An electron and a repulsive charge in a 135° sector: Temple and Lehmann bounds

In effective atomic units, H = −½∇² + 1/r acts in the 2D continuum region r < 10, 0 < φ < 3π/4, with ψ = 0 at r = 10 and ψ = 0 on the flat part of the boundary. The wave function is regular at r = 0. Enclose E, the lowest level with the angular factor sin(4φ/3). Levels are counted within that sector.

Bounds, including intermediate ones, are rounded outwards (lower ones down, upper ones up). Gaps and percentages come from the printed numbers.

If E < ρ ≤ E₂, the second level, then (H − E)(H − ρ) ≥ 0. That gives Temple's E ≥ ⟨H⟩ − variance/(ρ − ⟨H⟩) whenever ⟨H⟩ < ρ. Since 1/r ≥ 0.1, and the second level without it is at least 0.2805, E₂ ≥ 0.3805. Rounding down, take ρ = 0.38.

The angular factor is an eigenfunction of the angular Laplacian with eigenvalue −16/9. Put r = 10x and write the radial function as r^(4/3) f(x). On 0 < x < 1,
  Hf = [−3x f″ − 11f′ + 60f]/(600x).
The measure is x^(11/3) dx, and f needs f(1) = 0. The first three basis functions are
  f₁ = 1 − x,  Hf₁ = (71/600)/x − 1/10
  f₂ = x − x²,  Hf₂ = −(11/600)/x + 11/75 − (1/10)x
  f₃ = x² − x³,  Hf₃ = −7/150 + (37/200)x − (1/10)x²
i, j | ⟨fᵢ, fⱼ⟩ | ⟨fᵢ, Hfⱼ⟩ | ⟨Hfᵢ, Hfⱼ⟩
1, 1 | 27/2380 | 1641/523600 | 69437/73920000
1, 2 | 27/3910 | 87/47600 | 57797/114240000
2, 2 | 27/5980 | 6747/5474000 | 43199/114240000
1, 3 | 27/5980 | 1839/1564000 | 104323/314160000
2, 3 | 27/8671 | 17877/20332000 | 40007/131376000
3, 3 | 27/12064 | 11751/17342000 | ≈2.81117040e-4

Alone, f₁ has ⟨H⟩ = 547/1980 ≈ 0.27626 and variance 0.0064812. Subtracting 0.0064812/0.10374 ≈ 0.06248 gives E ≥ 0.2137.
The 2×2 secular equation ε² − 0.817335ε + 0.147670 ≈ 0 has roots 0.26961 and 0.54774 (rounded up), so E ≤ 0.26961. Lehmann's vector, which maximizes the Temple bound, is near
  f = f₁ + f₂ = 1 − x²,
  Hf = (1/10)/x + 7/150 − (1/10)x,
with ⟨H⟩ ≈ 0.27037 and variance 0.0054055. Subtracting 0.0054055/0.10963 ≈ 0.04931 gives E ≥ 0.2210.
The 3×3 secular equation ε³ − 1.76560ε² + 0.917739ε − 0.137928 ≈ 0 has roots 0.26556, 0.54233 and 0.95773 (rounded up), so E ≤ 0.26556. Lehmann's vector is near
  f = 4f₂ − 3f₃ = 4x − 7x² + 3x³,
  Hf = −(11/150)/x + 109/150 − (191/200)x + (3/10)x²,
with ⟨H⟩ ≈ 0.26724 and variance 6.324e-4. Subtracting 6.324e-4/0.1128 ≈ 0.00561 gives E ≥ 0.26163.

More polynomials close the gap, which is given relative to Δ = E₂ − E ≈ 0.242:
functions | Ritz upper | Temple with Ritz's vector | Lehmann lower | gap/Δ | seconds
1 | 0.277 | 0.213 | 0.213 | 0.26 | 0.002
2 | 0.270 | 0.216 | 0.221 | 0.20 | 0.002
3 | 0.2656 | 0.2587 | 0.2620 | 0.015 | 0.003
4 | 0.26509 | 0.26413 | 0.26467 | 0.0017 | 0.003
6 | 0.26505751 | 0.26505502 | 0.26505658 | 3.8e-6 | 0.006
8 | 0.26505748494 | 0.26505748355 | 0.26505748433 | 2.5e-9 | 0.009

The lower bound that each floor gives, with three functions (the last is min Hψ/ψ for a polynomial with one node):
floor | ρ | Lehmann
potential's minimum | 0.3805 | 0.26203
local energy | 0.506 | 0.26467
At ρ = 0.38, raising the lower bound from 0.2620 to 0.26505748433 closes 85% of the 3-function gap.

Local-energy bounds on the same level with ∂ψ/∂r = −σψ at r = 10:
σ | lower | upper
0 | 0.15439 | 0.15440
0.1 | 0.17238 | 0.17239
1 | 0.23334 | 0.23335
∞ (ψ = 0) | 0.26505 | 0.26506